Two-dimensional H in a harmonic well, odd in z: finding a lower bound with a short, complete proof

An electron moves in the xz plane at distance r from a charge 1 fixed at the origin, and at distance ρ from the z axis. A harmonic trap centred on the origin has frequency 0.6 along z and 0 across. E is the lowest level that is odd in z. In atomic units
  H = −∇²/2 + V, with V = 9z²/50 − 1/r.
A large variational calculation gives a computed E, which guides the searches but is not used in the proofs. The task is to prove a lower bound without a basis set, and to find an upper bound.

The configurations are 0 ≤ ρ ≤ r, and V = −1/r + 9r²/50 − 9ρ²/50. The lowest state is unique and has no nodes beyond those that its symmetry forces, so it is χ times a function of r and ρ², where χ = z. As ∇²χ = 0, ∇²(χf) = χΔf, where Δf = ∇²f + 2∇χ·∇f/χ. Then, off the axis,
  |∇r|² = 1, |∇ρ|² = 1, ∇r·∇ρ = ρ/r, Δr = 3/r, Δρ = 0.

The local energy of φ = χ exp(−S) is
  W = Hφ/φ = V + ΔS/2 − |∇S|²/2.
For any state ψ of this form, integration by parts gives ⟨ψ|H − W|ψ⟩ = ∫|∇ψ − ψ∇φ/φ|²/2 ≥ 0, so E ≥ inf W (Barta's inequality). Here S must be finite inside the region. It may have cusps, but no kink across a line, which would add a delta function to W. To be checked by hand, the proof must be short, so allow at most 15 terms in the numerator of W minus a constant, as one fraction in r and ρ. Limits are for ε → 0⁺. Proved bounds are rounded outwards, the window comes from the printed bounds, and its percentage is rounded up.

A beam search adds simple terms to S one at a time, within that limit, with constants sized from the variational calculation. At each step it keeps up to three forms of S, judged by their gap to the computed E and the length of the numerator, and in all it tries about 45. The steps below retrace the winning form, and show in hindsight that all but the last fall short of the final bound. Each new term is compared with others that are picked afterwards, from those that do clearly worse, or from the best few of those that are too long for the search.

Start with S = αr, for which
  W = (3α − 2)/(2r) − α²/2 + 9r²/50 − 9ρ²/50.
A search over simple configurations finds a few that bound inf W from above.
  At r = ε, ρ = ε (at the origin, perpendicular to the axis), εW tends to C₁ = 3α/2 − 1, which must not be negative.
  At r = 1/ε, ρ = 1/ε (far away, perpendicular to the axis), W tends to W₁ = −α²/2.
So inf W ≤ W₁ + C₁/2 = −α²/2 + 3α/4 − 1/2 = −7/32 − (4α − 3)²/32. Whatever the coefficients, that is at most −0.21.

Some candidates for a term βf, with all the coefficients optimized (computed):
  f | terms in the numerator | best β | inf W
  ρ⁶/r⁵ | 9 | −0.18 | −0.21
  r/(3 + ρ²) | 19 | 2.1 | −0.11
  r² − ρ² | 6 | 0.16 | 0.20
  ln(0.5 + ρ²) | 10 | no gain (meaning under about 1% of what is left to gain)
The winning form has f = r² − ρ², for which Δf = 6, so that S = αr + β(r² − ρ²) and
  W = (3α − 2)/(2r) + 3β + 9r²/50 − (100β² + 9)ρ²/50 − (α + 2βr)²/2 + 2βρ²(α + 2βr)/r.
A search over simple configurations finds a few that bound inf W from above.
  At r = 1.5, ρ = 0.5 (at 19° to the axis), W is W₁ = −α²/2 − 8αβ/3 − 4β² + α + 3β − 23/75.
  At r = 1, ρ = 0 (along the axis), W is W₂ = −α²/2 − 2αβ − 2β² + 3α/2 + 3β − 41/50.
So inf W ≤ W₁/2 + W₂/2 = −α²/2 − 7αβ/3 − 3β² + 5α/4 + 3β − 169/300 = 269/1200 − (12α + 28β − 15)²/288 − (20β − 3)²/1440. Whatever the coefficients, that is at most 0.225.

Some candidates for a term γf, with all the coefficients optimized (computed):
  f | terms in the numerator | best γ | inf W
  ln(3 + ρ²) | 14 | 0.17 | 0.252
  (r² − ρ²)/(3 + r)² | 22 | −1.3 | 0.263
  ρ⁴/r² | 12 | no gain
  (r² − ρ²)²/r² | 12 | −0.034 | 0.227
  ρ²/(1 + r) | 17 | 0.15 | 0.256
The winning form has f = ln(3 + ρ²), for which Δf = 2/(3 + ρ²) − 4ρ²/(3 + ρ²)², so that S = αr + β(r² − ρ²) + γ ln(3 + ρ²).
The optimum has α ≈ 0.667, β ≈ 0.199 and γ ≈ 0.175. To leave room to round the coefficients, aim for E ≥ 0.25. No short proof of that is found, so settle for E ≥ 0.24. The best bound proved along the way is E ≥ 0.25, with S = 2r/3 + (r² − ρ²)/5 + ln(3 + ρ²)/6, but its proof is not short enough to check by hand.

Round the coefficients to fractions one at a time, optimizing the rest again. Repeat with larger denominators, and keep the shortest proof found. With S = 27r/40 + (r² − ρ²)/5 + 3 ln(3 + ρ²)/20,
  ∂S/∂r = 27/40 + 2r/5
  ∂S/∂ρ = 3ρ/(10(3 + ρ²)) − 2ρ/5 = −ρ(9 + 4ρ²)/(10(3 + ρ²))
  ΔS = 81/(40r) + 6/5 + 3/(10(3 + ρ²)) − 3ρ²/(5(3 + ρ²)²)
Multiply W − 0.24 by D = 3200r(3 + ρ²)², which is positive, one part at a time:
  D(V − 0.24) = −28800 − 6912r − 19200ρ² + 5184r³ − 9792rρ² − 3200ρ⁴ + 3456r³ρ² − 4224rρ⁴ + 576r³ρ⁴ − 576rρ⁶
  DΔS/2 = 29160 + 18720r + 19440ρ² + 11040rρ² + 3240ρ⁴ + 1920rρ⁴
  D|∇S|²/2 = r(27 + 16r)²(3 + ρ²)² − 8ρ²(27 + 16r)(3 + ρ²)(9 + 4ρ²) + 16rρ²(9 + 4ρ²)²
    = 6561r + 7776r² − 5832ρ² + 2304r³ + 2214rρ² + 5184r²ρ² − 4536ρ⁴ + 1536r³ρ² − 807rρ⁴ + 864r²ρ⁴ − 864ρ⁶ + 256r³ρ⁴ − 256rρ⁶
  N = D(W − 0.24) = 360 + 5247r − 7776r² + 6072ρ² + 2880r³ − 966rρ² − 5184r²ρ² + 4576ρ⁴ + 1920r³ρ² − 1497rρ⁴ − 864r²ρ⁴ + 864ρ⁶ + 320r³ρ⁴ − 320rρ⁶
Put ρ = rv, with r ≥ 0 and 0 ≤ v ≤ 1. Then
  N = 360 + 5247r − 7776r² + 2880r³ + 6072r²v² − 966r³v² − 5184r⁴v² + 1920r⁵v² + 4576r⁴v⁴ − 1497r⁵v⁴ − 864r⁶v⁴ + 320r⁷v⁴ + 864r⁶v⁶ − 320r⁷v⁶
Rounding each coefficient down gives N ≥ 2Q, where
  Q = 180 + 2620r − 3890r² + 1440r³ + 3035r²v² − 483r³v² − 2595r⁴v² + 960r⁵v² + 2285r⁴v⁴ − 750r⁵v⁴ − 432r⁶v⁴ + 160r⁷v⁴ + 432r⁶v⁶ − 160r⁷v⁶
    = 2r(4 − 3r + 3rv²)²(60 + 17r²v²) + 2r(1 − v²)(3 − 2r)²(5 + 60r²v² + 18r⁴v⁴) + (17 + 80r + 30r³v²)(3 − 2r)² + 46rv²(2 − r²)² + 2r(1 − v²)(47 + 8r⁶v⁴) + 27 + 2r² + 35r²v² + 7r³v² + 21r⁴v² + 8r⁵v² + 29r⁴v⁴ + 18r⁵v⁴ + 18r⁵v⁶
In the final forms, every term is a product of squares and of factors that are nonnegative in the allowed ranges, so W ≥ 0.24 everywhere, and E ≥ 0.24.

For an upper bound, try ψ = χP exp(−S), with S = αr and P a polynomial. With the parameters optimized (computed), a constant polynomial gives 0.3777. Add up to three more terms, one at a time, for as long as each closes at least 5% of the gap to the computed E and leaves the working short.
For the first of them, eight candidates are tried. The best, and a few of those that do clearly worse, would give:
  r²: 0.3257
  r² − ρ²: 0.3331
  rρ²: 0.3770
  r: 0.3323
Keep r².
The other seven are tried for the next term, and are listed in the same way:
  r² − ρ²: 0.3168
  ρ²: 0.3168
  ρ⁴: 0.3038
Keep ρ⁴.
The other six are tried for the next term, and are listed in the same way:
  r⁴: 0.3013
  r: 0.3019
  r³: 0.3002
  r² − ρ²: 0.3037
  rρ²: 0.3033
Keep r³.

Take S = 2r and P = 7 + 14r² + 2ρ⁴ − 3r³. By the variational principle E ≤ ⟨WP² + |∇P|²/2⟩/⟨P²⟩, where ⟨X⟩ is the mean of X with weight |χ|² exp(−2S). Here
  W = V + ΔS/2 − |∇S|²/2 = 2/r − 2 + 9r²/50 − 9ρ²/50
  P² = 49 + 196r² − 42r³ + 196r⁴ + 28ρ⁴ − 84r⁵ + 9r⁶ + 56r²ρ⁴ − 12r³ρ⁴ + 4ρ⁸
  |∇P|²/2 = 392r² − 252r³ + 81r⁴/2 + 224ρ⁴ − 72rρ⁴ + 32ρ⁶
Averaged over directions with weight |χ|², ρ² → r²/4, ρ⁴ → r⁴/8, ρ⁶ → 5r⁶/64, ρ⁸ → 7r⁸/128 and ρ¹⁰ → 21r¹⁰/512. The radial integral has the weight r³, with r from 0 to ∞. Every integrand is then a polynomial times an exponential, and ∫rⁿ exp(−kr) = n!/kⁿ⁺¹.
With the exact means, ⟨P²⟩ ≈ 521.69 and ⟨WP² + |∇P|²/2⟩ ≈ 156.80, which proves E ≤ 0.3006.

Together, 0.24 ≤ E ≤ 0.3006, a window of 0.0606. The continuum for this symmetry starts at 0.9, so the state is bound, and the window is at most 11% of its binding energy.